The third light-hole miniband of a GaAs/AlGaAs superlattice with four layers in 25 nm

At zero in-plane momentum, a light hole's envelope u(z) has H = −(d/dz) p (d/dz) + V, with p = (38.1/m) meV nm² for a relative mass m. These model layers repeat without end:

layer | material | d (nm) | V (meV) | m
1 | Al0.2Ga0.8As | 4 | 100 | 0.11
2 | GaAs | 8 | 0 | 0.09
3 | Al0.2Ga0.8As | 3 | 100 | 0.11
4 | GaAs | 10 | 0 | 0.09

Enclose miniband 3 for all Bloch vectors, in meV.

All bounds are rounded outwards (lower ones down, upper ones up). Widths, gaps and percentages come from the printed bounds.

A free (Neumann) cut lets u jump, so it can only lower the levels. A hard (Dirichlet) one forces u = 0, and can only raise them. Neither leaves any dependence on the Bloch vector. Cutting all four interfaces leaves boxes with levels V + p(jπ/d)², from j = 0 if free and j = 1 if hard. Here p ≈ 346.4, 423.3, 346.4, 423.3 and pπ²/d² ≈ 214, 65.3, 380, 41.8. Rounded outwards, the free levels start 0, 0, 41, 65 and the hard ones 42, 66, 168, 262.

Cutting through the middles of layers 1 and 3 leaves two wells.

between layers | lowest free levels ≥ | lowest hard levels ≤
1 and 3 | 20.4, 80.4 | 32.7, 131.3
3 and 1 | 15.7, 62.3, 137.0 | 23.6, 94.7, 213.1

Sorted, these put miniband 3 in [62.3, 94.7] and miniband 4 above 80.4, which doesn't separate them.

Each level is certified by a count. A layer's solution with end values u and w gives ⟨H − E⟩ = a(u² + w²) − 2buw, where q = √(|E − V|/p), a = pq cot qd and b = pq/sin qd (hyperbolic if E < V). Adding these forms gives an exact Schur complement, a cyclic matrix in which neighbouring interfaces couple by −b (the last by +b if u is antiperiodic). So the levels below E number Σ ⌊qd/π⌋, over layers with E > V, plus that matrix's negative pivots (Wittrick–Williams).

By Floquet theory the bottom of miniband 3 is the third periodic level. At E = 68.3, with p and q unrounded in the later columns:

layer | E − V | q | qd | a | b
1 | −31.7 | 0.3025 | 1.210 | 125.23 | 68.58
2 | 68.3 | 0.4017 | 3.213 | 2365.32 | −2371.43
3 | −31.7 | 0.3025 | 0.908 | 145.54 | 101.01
4 | 68.3 | 0.4017 | 4.017 | 141.98 | −221.52

From the interface before layer 1, the diagonal is 267.21, 2490.55, 2510.86, 287.52 and the corner entry 221.52. These rounded entries have pivots 267, 2473, 237, 0.41, of the same signs as the exact ones, so the count is 2 + 0 = 2 and the bottom is above 68.3.

The top of miniband 3 is the third antiperiodic level. At E = 77.9:

layer | E − V | q | qd | a | b
1 | −22.1 | 0.2526 | 1.010 | 114.23 | 73.44
2 | 77.9 | 0.4290 | 3.432 | 608.16 | −634.70
3 | −22.1 | 0.2526 | 0.758 | 136.75 | 105.10
4 | 77.9 | 0.4290 | 4.290 | 81.68 | −199.12

From the interface before layer 1, the diagonal is 195.91, 722.39, 744.91, 218.43 and the corner entry −199.12. These rounded entries have pivots 196, 695, 165, −0.22, of the same signs as the exact ones, so the count is 2 + 1 = 3 and the top is below 77.9.

Bisecting on the same count gives the levels for each choice of cut:

cut at | bottom ≥ | top ≤ | excess over the last row's width | time
every interface | 41 | 168 | 1228% | –
every barrier | 62.3 | 94.7 | 239% | 0.3 s
middle of layer 1 only | 67.2 | 80.4 | 38% | 66 ms on average
middle of layer 2 only | 28.9 | 96.3 | 605% | –
middle of layer 3 only | 66.2 | 83.7 | 83% | –
middle of layer 4 only | 29.0 | 78.0 | 413% | –
no cut | 68.33 | 77.89 | – | 51 ms

The free cut in layer 3 loses about 2.1 at the bottom. Adding γu² just after it and subtracting γu² just before it changes nothing in the uncut crystal, but makes the bound 67.74 at γ = 25, 68.33 at γ = 51 and 64.75 at γ = 100 meV nm. These γ are chosen from the uncut crystal's edge state, as about half, once and twice its p(du/dz)/u ≈ 50.9 there.

With no cut, the bottom is also at most 68.34 and the top at least 77.88, so the width lies in [9.54, 9.56]. Miniband 2 ends in [28.91, 28.92], so the gap below lies in [39.41, 39.43]. Miniband 4 starts in [96.72, 96.73], so the gap above lies in [18.83, 18.85].